From DQG towards DQG+T1+T2, one inequality at a time: triplet CoN, (6e, 7o)

The bond length is set to 1.54 Å. H is the Coulomb Hamiltonian of 6 electrons in the 7 natural orbitals of a ³A₂ CASSCF/cc-pVTZ solution, with 14 inner orbitals (8 a₁, 3 b₁, 3 b₂) kept full. This finite model is defined by its integrals in double precision, and its lower bounds say nothing about the continuum.

Orbitals (C2v labels; main atomic weights; outer means beyond the valence shells):
1 (a₂): Co 3dδ
2 (a₁): mixed; Co 3d 53%, N 2p 43%
3 (b₂): Co 3dπ
4 (b₁): N 2pπ
5 (a₁): mixed; Co 3d 49%, N 2p 43%
6 (b₂), 7 (b₁): outer Co f

The determinant Φ with occupations |2211000⟩ and unpaired spins up lies at −1435.4776 hartree. E is H's lowest triplet eigenvalue, in millihartree (mEh) from there, and −E will be called the correlation energy. Starting from the DQG lower bound, how much does each short violated inequality of type T1 or T2 buy?

Energy bounds are rounded outwards (lower ones down, upper ones up). The gaps and percentages that follow come from the printed numbers.

⟨H⟩ is linear in the one- and two-electron density matrices (the moments), so its minimum under conditions that every state obeys is a lower bound, here certified in interval arithmetic. The minimizing moments are called the optimum. With annihilators a, occupations n = a†a and their total N, ⟨B†B⟩ ≥ 0 for any linear combination B of monomials aa (D), a†a† (Q) or a†a (G). For aaa (T1) or a†aa (T2), the three-electron terms cancel in ⟨B†B + BB†⟩ ≥ 0. With S_z = S = 1, the sum rules are ⟨X(N↑ − 4)⟩ = ⟨X(N↓ − 2)⟩ = ⟨XS₊⟩ = 0 for X = 1 or a†a.

Full CI (150 ³A₂ functions) gives a state Ψ with the leading weights |2211000⟩ 0.400, |2111100⟩ 0.395, |2011200⟩ 0.204, |1111011⟩ 0.00035, |1011111⟩ 0.00023 and occupations 1.998, 1.197, 1.000, 1.000, 0.803, 0.001, 0.001. With such a weight, Φ may lie well above the Hartree–Fock determinant, which would make relative gaps look smaller. Ψ proves E ≤ −175.7722 and is numerically exact, so a lower bound's gap to that is its own slack. DQG gives E ≥ −177.739, a gap of 1.1% of the correlation energy, and DQG+T1+T2 gives E ≥ −175.7981 (0.015%, in 3.8 s). Each step below finds a few monomials that expose a violation in the last optimum, imposes the condition on all their combinations (a small block of its matrix), and minimizes again. Progress is given as a share of the way from DQG to DQG+T1+T2. Moments are uncertified, and those of the DQG optimum include the occupations 1.926, 1.225, 1.004, 1.012, 0.830, 0.001, 0.001.

Step 1. The optimum violates T1 on orbitals 1 [Co 3dδ] and 3 [Co 3dπ]. For B = a₃↓a₃↑a₁↓ (braces are anticommutators), {B†, B} = n₁↓n₃↑n₃↓ + (1−n₁↓)(1−n₃↑)(1−n₃↓) = 1 − n₁↓ − n₃↑ − n₃↓ + n₁↓n₃↑ + n₁↓n₃↓ + n₃↑n₃↓ has the rounded mean 0.000 in Ψ, but −0.010 in that optimum. Then E ≥ −177.524, up by 0.215, and 11% of the way.

Step 2. The optimum violates T1 on orbitals 1 [Co 3dδ], 2 [mixed], 3 [Co 3dπ], 4 [N 2pπ] and 5 [mixed]. Take B₁ = a₃↑a₂↓a₁↓, B₂ = a₅↑a₃↓a₁↓ and B₃ = a₄↓a₃↓a₃↑.
rounded mean of | Ψ | after step 1
{B₁†, B₁} = n₁↓n₂↓n₃↑ + (1−n₁↓)(1−n₂↓)(1−n₃↑) = 1 − n₁↓ − n₂↓ − n₃↑ + n₁↓n₂↓ + n₁↓n₃↑ + n₂↓n₃↑ | 0.400 | 0.399
{B₂†, B₂} = n₁↓n₃↓n₅↑ + (1−n₁↓)(1−n₃↓)(1−n₅↑) | 0.195 | 0.182
{B₃†, B₃} = n₃↑n₃↓n₄↓ + (1−n₃↑)(1−n₃↓)(1−n₄↓) | 0.000 | 0.003
{B₁†, B₂} = [n₁↓ + (1−n₁↓)]a†₂↓a†₃↑a₅↑a₃↓ = a†₂↓a†₃↑a₅↑a₃↓ | −0.279 | −0.267
{B₁†, B₃} = [n₃↑ + (1−n₃↑)]a†₁↓a†₂↓a₄↓a₃↓ = a†₁↓a†₂↓a₄↓a₃↓ | −0.004 | −0.034
{B₂†, B₃} = [n₃↓ + (1−n₃↓)]a†₁↓a†₅↑a₄↓a₃↑ = a†₁↓a†₅↑a₄↓a₃↑ | 0.003 | 0.010
For B = 2B₁ + 3B₂ + 4B₃, the last column gives ⟨B†B + BB†⟩ = 4×0.399 + 9×0.182 + 16×0.003 − 12×0.267 − 16×0.034 + 24×0.010 = −0.226, against 0.015 in Ψ. Then E ≥ −177.431, up by 0.093, and 16% of the way.

Step 3. The optimum violates T1 on orbitals 1 [Co 3dδ], 2 [mixed], 3 [Co 3dπ], 4 [N 2pπ] and 5 [mixed]. Take B₁ = a₅↓a₃↑a₁↓, B₂ = a₃↓a₂↑a₁↓ and B₃ = a₄↓a₃↓a₃↑.
rounded mean of | Ψ | after step 2
{B₁†, B₁} = n₁↓n₃↑n₅↓ + (1−n₁↓)(1−n₃↑)(1−n₅↓) = 1 − n₁↓ − n₃↑ − n₅↓ + n₁↓n₃↑ + n₁↓n₅↓ + n₃↑n₅↓ | 0.204 | 0.204
{B₂†, B₂} = n₁↓n₂↑n₃↓ + (1−n₁↓)(1−n₂↑)(1−n₃↓) | 0.195 | 0.183
{B₃†, B₃} = n₃↑n₃↓n₄↓ + (1−n₃↑)(1−n₃↓)(1−n₄↓) | 0.000 | 0.003
{B₁†, B₂} = [n₁↓ + (1−n₁↓)]a†₃↑a†₅↓a₃↓a₂↑ = a†₃↑a†₅↓a₃↓a₂↑ | −0.199 | −0.192
{B₁†, B₃} = −[n₃↑ + (1−n₃↑)]a†₁↓a†₅↓a₄↓a₃↓ = −a†₁↓a†₅↓a₄↓a₃↓ | 0.001 | 0.019
{B₂†, B₃} = −[n₃↓ + (1−n₃↓)]a†₁↓a†₂↑a₄↓a₃↑ = −a†₁↓a†₂↑a₄↓a₃↑ | −0.001 | −0.008
For B = B₁ + B₂ − B₃, the last column gives ⟨B†B + BB†⟩ = 0.204 + 0.183 + 0.003 − 2×0.192 − 2×0.019 + 2×0.008 = −0.016, against 0.001 in Ψ. Then E ≥ −177.391, up by 0.040, and 18% of the way.

Step 4. The optimum violates T1 on orbitals 2 [mixed], 4 [N 2pπ] and 5 [mixed]. Take B₁ = a₅↓a₄↓a₄↑ and B₂ = a₄↓a₄↑a₂↓.
rounded mean of | Ψ | after step 3
{B₁†, B₁} = n₄↑n₄↓n₅↓ + (1−n₄↑)(1−n₄↓)(1−n₅↓) = 1 − n₄↑ − n₄↓ − n₅↓ + n₄↑n₄↓ + n₄↑n₅↓ + n₄↓n₅↓ | 0.0000 | 0.0019
{B₂†, B₂} = n₂↓n₄↑n₄↓ + (1−n₂↓)(1−n₄↑)(1−n₄↓) | 0.0000 | 0.0011
{B₁†, B₂} = [n₄↑n₄↓ − (1−n₄↑)(1−n₄↓)]a†₅↓a₂↓ = −(1 − n₄↑ − n₄↓)a†₅↓a₂↓ | 0.0000 | 0.0045
In the last column the cross term's size exceeds the Cauchy–Schwarz limit √(0.0019×0.0011) = 0.0014. For B = B₁ − B₂, ⟨B†B + BB†⟩ = 0.0019 + 0.0011 − 2×0.0045 = −0.0060, against 0.0000 in Ψ. Then E ≥ −177.327, up by 0.064, and 21% of the way.

Step 5. The optimum violates T1 on orbitals 2 [mixed], 4 [N 2pπ] and 5 [mixed]. Take B₁ = a₅↓a₅↑a₄↓ and B₂ = a₅↓a₄↑a₂↓.
rounded mean of | Ψ | after step 4
{B₁†, B₁} = n₄↓n₅↑n₅↓ + (1−n₄↓)(1−n₅↑)(1−n₅↓) = 1 − n₄↓ − n₅↑ − n₅↓ + n₄↓n₅↑ + n₄↓n₅↓ + n₅↑n₅↓ | 0.4007 | 0.4021
{B₂†, B₂} = n₂↓n₄↑n₅↓ + (1−n₂↓)(1−n₄↑)(1−n₅↓) | 0.2008 | 0.1837
{B₁†, B₂} = [n₅↓ + (1−n₅↓)]a†₄↓a†₅↑a₄↑a₂↓ = a†₄↓a†₅↑a₄↑a₂↓ | 0.2835 | 0.2735
In the last column the cross term's size exceeds the Cauchy–Schwarz limit √(0.4021×0.1837) = 0.2718. For B = 2B₁ − 3B₂, ⟨B†B + BB†⟩ = 4×0.4021 + 9×0.1837 − 12×0.2735 = −0.0203, against 0.0080 in Ψ. Then E ≥ −177.319, up by 0.008, and 22% of the way.

Step 6. The optimum violates T1 on orbitals 2 [mixed], 4 [N 2pπ] and 5 [mixed]. Take B₁ = a₅↓a₅↑a₄↓, B₂ = a₅↓a₄↑a₂↓ and B₃ = a₅↓a₄↓a₂↑.
rounded mean of | Ψ | after step 5
{B₁†, B₁} = n₄↓n₅↑n₅↓ + (1−n₄↓)(1−n₅↑)(1−n₅↓) = 1 − n₄↓ − n₅↑ − n₅↓ + n₄↓n₅↑ + n₄↓n₅↓ + n₅↑n₅↓ | 0.4007 | 0.3996
{B₂†, B₂} = n₂↓n₄↑n₅↓ + (1−n₂↓)(1−n₄↑)(1−n₅↓) | 0.2008 | 0.1880
{B₃†, B₃} = n₂↑n₄↓n₅↓ + (1−n₂↑)(1−n₄↓)(1−n₅↓) | 0.0003 | 0.0075
{B₁†, B₂} = [n₅↓ + (1−n₅↓)]a†₄↓a†₅↑a₄↑a₂↓ = a†₄↓a†₅↑a₄↑a₂↓ | 0.2835 | 0.2741
{B₁†, B₃} = −[n₄↓n₅↓ − (1−n₄↓)(1−n₅↓)]a†₅↑a₂↑ = (1 − n₄↓ − n₅↓)a†₅↑a₂↑ | −0.0018 | −0.0038
{B₂†, B₃} = [n₅↓ + (1−n₅↓)]a†₂↓a†₄↑a₄↓a₂↑ = a†₂↓a†₄↑a₄↓a₂↑ | −0.0011 | 0.0035
For B = 2B₁ − 3B₂ + 2B₃, the last column gives ⟨B†B + BB†⟩ = 4×0.3996 + 9×0.1880 + 4×0.0075 − 12×0.2741 − 8×0.0038 − 12×0.0035 = −0.0412, against 0.0080 in Ψ. Then E ≥ −177.292, up by 0.027, and 23% of the way.

Step 7. The optimum violates T1 on orbitals 1 [Co 3dδ], 2 [mixed], 3 [Co 3dπ], 4 [N 2pπ] and 5 [mixed]. Take B₁ = a₅↑a₄↓a₃↓, B₂ = a₄↑a₃↓a₂↓ and B₃ = a₄↓a₄↑a₁↓.
rounded mean of | Ψ | after step 6
{B₁†, B₁} = n₃↓n₄↓n₅↑ + (1−n₃↓)(1−n₄↓)(1−n₅↑) = 1 − n₃↓ − n₄↓ − n₅↑ + n₃↓n₄↓ + n₃↓n₅↑ + n₄↓n₅↑ | 0.4007 | 0.3937
{B₂†, B₂} = n₂↓n₃↓n₄↑ + (1−n₂↓)(1−n₃↓)(1−n₄↑) | 0.2008 | 0.1979
{B₃†, B₃} = n₁↓n₄↑n₄↓ + (1−n₁↓)(1−n₄↑)(1−n₄↓) | 0.0000 | 0.0001
{B₁†, B₂} = −[n₃↓ + (1−n₃↓)]a†₄↓a†₅↑a₄↑a₂↓ = −a†₄↓a†₅↑a₄↑a₂↓ | −0.2835 | −0.2750
{B₁†, B₃} = −[n₄↓ + (1−n₄↓)]a†₃↓a†₅↑a₄↑a₁↓ = −a†₃↓a†₅↑a₄↑a₁↓ | 0.0034 | 0.0119
{B₂†, B₃} = −[n₄↑ + (1−n₄↑)]a†₂↓a†₃↓a₄↓a₁↓ = −a†₂↓a†₃↓a₄↓a₁↓ | −0.0024 | −0.0128
For B = 2B₁ + 3B₂ + 6B₃, the last column gives ⟨B†B + BB†⟩ = 4×0.3937 + 9×0.1979 + 36×0.0001 − 12×0.2750 + 24×0.0119 − 36×0.0128 = −0.1157, against 0.0032 in Ψ. Then E ≥ −177.284, up by 0.008, and 23% of the way.

Step 8. The optimum violates T1 on orbitals 1 [Co 3dδ], 2 [mixed], 3 [Co 3dπ], 4 [N 2pπ] and 5 [mixed]. Take B₁ = a₄↑a₂↓a₁↓, B₂ = a₅↑a₄↓a₁↓ and B₃ = a₄↓a₄↑a₃↓.
rounded mean of | Ψ | after step 7
{B₁†, B₁} = n₁↓n₂↓n₄↑ + (1−n₁↓)(1−n₂↓)(1−n₄↑) = 1 − n₁↓ − n₂↓ − n₄↑ + n₁↓n₂↓ + n₁↓n₄↑ + n₂↓n₄↑ | 0.4005 | 0.4015
{B₂†, B₂} = n₁↓n₄↓n₅↑ + (1−n₁↓)(1−n₄↓)(1−n₅↑) | 0.2009 | 0.1900
{B₃†, B₃} = n₃↓n₄↑n₄↓ + (1−n₃↓)(1−n₄↑)(1−n₄↓) | 0.0001 | 0.0009
{B₁†, B₂} = [n₁↓ + (1−n₁↓)]a†₂↓a†₄↑a₅↑a₄↓ = a†₂↓a†₄↑a₅↑a₄↓ | 0.2835 | 0.2751
{B₁†, B₃} = −[n₄↑ + (1−n₄↑)]a†₁↓a†₂↓a₄↓a₃↓ = −a†₁↓a†₂↓a₄↓a₃↓ | 0.0045 | 0.0189
{B₂†, B₃} = −[n₄↓ + (1−n₄↓)]a†₁↓a†₅↑a₄↑a₃↓ = −a†₁↓a†₅↑a₄↑a₃↓ | 0.0032 | 0.0101
For B = 3B₁ − 4B₂ − 6B₃, the last column gives ⟨B†B + BB†⟩ = 9×0.4015 + 16×0.1900 + 36×0.0009 − 24×0.2751 − 36×0.0189 + 48×0.0101 = −0.1121, against 0.0101 in Ψ. Then E ≥ −177.276, up by 0.008, and 24% of the way.

Some later steps, taken in the same way:
step | type | the block's lowest eigenvalue | E ≥ | of the way | gap over −E
10 | T1 | −0.00063 | −177.252 | 25% | 0.84%
15 | T2 | −0.00070 | −177.191 | 28% | 0.81%
20 | T2 | −0.00021 | −177.167 | 29% | 0.79%
30 | T2 | −0.00013 | −176.940 | 41% | 0.66%
40 | T2 | −0.000070 | −176.882 | 44% | 0.63%

At step 10, withdrawing the block of step 1, 2, 3, 4, 5, 6, 7 or 8 would cost under 0.001, 0.008, 0.040, 0.078, under 0.001, 0.032, 0.009 or 0.011 mEh. After step 40, the whole matrices still have an eigenvalue of −0.0016 in T1 and −0.0019 in T2.